Building the Kantorovich potential of three electrons on 7 sites of a honeycomb lattice

A finite lattice model has three electrons, at most one per site. Along two unit vectors at 60°, the sites are A (3,0), B (1,1), C (2,1), D (2,2), E (3,2), F (0,3), G (1,4):

     A
  B C
     D E
  F
     G

The Coulomb pair energy 36/r is rounded to w = 36, 21, 18, 14, 12, 10 at squared distances r² = 1, 3, 4, 7, 9, 12. The mean occupations are ρ = A 0.8, B 0.7, C 0.6, D 0.3, E 0.2, F 0.3, G 0.1. A plan is a mixture of configurations (lists of occupied sites) with these means, and V is the least mean repulsion of any plan. No quantum state with these occupations has less.

The pair energies are
   B  C  D  E  F  G
A 21 36 21 18 12 10
B    36 21 14 21 12
C       36 21 18 14
D          36 21 21
E             14 18
F                21

Given any potential u on the sites, call a configuration's repulsion minus its sum of u its net energy. If c is the lowest of the 35 net energies, averaging gives V ≥ c + Σ u_i ρ_i. Start from the Hartree potential Σ_{j≠i} w_ij ρ_j, rounded: u = A 51, B 55, C 76, D 69, E 54, F 46, G 41. The lowest is CEF, with c = 53 − 76 − 54 − 46 = −123, so V ≥ −123 + 174.3 = 51.3.

If every lowest configuration has at most k electrons in a set S, but ρ(S) > k, raising u on S by δ gains δ(ρ(S) − k), until a fuller configuration ties. Each step scans many sets for an S with a large gain. It lists the configurations that are lowest, then one that ties with them soonest and its present net energy.
1. S = ABC has ρ = 2.1 but gets 1 from CEF. BCE has 2 there, at 71 − 55 − 76 − 54 = −114, so δ = 9. Now u = (60, 64, 85, 69, 54, 46, 41), c = −132, V ≥ 61.2.
2. S = ABCF has ρ = 2.4 but gets 2 from BCE, CEF. ACF has 3 there, at 66 − 60 − 85 − 46 = −125, so δ = 7. Now u = (67, 71, 92, 69, 54, 53, 41), c = −146, V ≥ 64.
3. S = ABG has ρ = 1.6 but gets at most 1 from ACF, BCE, CEF. ABD has 2 there, at 63 − 67 − 71 − 69 = −144, so δ = 2. Now u = (69, 73, 92, 69, 54, 53, 43), c = −148, V ≥ 65.2.
4. S = ABC has ρ = 2.1 but gets 2 from ABD, ACF, BCE. ABC has 3 there, at 93 − 69 − 73 − 92 = −141, so δ = 7. Now u = (76, 80, 99, 69, 54, 53, 43), c = −162, V ≥ 65.9.
5. S = ABEFG has ρ = 2.1 but gets 2 from ABC, ABD, ACF, BCE. ABE has 3 there, at 53 − 76 − 80 − 54 = −157, so δ = 5. Now u = (81, 85, 99, 69, 59, 58, 48), c = −172, V ≥ 66.4.
6. S = G has ρ = 0.1 but gets none from ABC, ABD, ABE, ACF, BCE. ABG has 1 there, at 43 − 81 − 85 − 48 = −171, so δ = 1. Now u = (81, 85, 99, 69, 59, 58, 49), c = −172, V ≥ 66.5.

The lowest configurations can now be mixed into ρ, and such a plan attains the bound:
probability | configuration | repulsion | sum of u
0.3 | ABD | 21 + 21 + 21 = 63 | 235
0.3 | ACF | 36 + 12 + 18 = 66 | 238
0.2 | BCE | 36 + 14 + 21 = 71 | 243
0.1 | ABC | 21 + 36 + 36 = 93 | 265
0.1 | ABG | 21 + 10 + 12 = 43 | 215
Hence V = 0.3·63 + 0.3·66 + 0.2·71 + 0.1·93 + 0.1·43 = 66.5, which is 20.47 below the mean field, Σ_{i<j} w_ij ρ_i ρ_j = 86.97. Relative to that 20.47, the gap was 74% initially, 26% after step 1, 6.4% after step 3 and 0.49% after step 5.

Other starting points would have given:
trial potential | u, rounded | lowest | V ≥ | gap
zero | 0, 0, 0, 0, 0, 0, 0 | ABG, AFG | 43 | 115%
the Fermi–Amaldi potential, 2/3 of Σ_{j≠i} w_ij ρ_j | 34, 37, 51, 46, 36, 31, 27 | CEF | 51.7 | 72%
the potential of ρ less the one unit of charge nearest the site (its own first) | 44, 44, 61, 44, 32, 32, 23 | CEF | 62.1 | 21%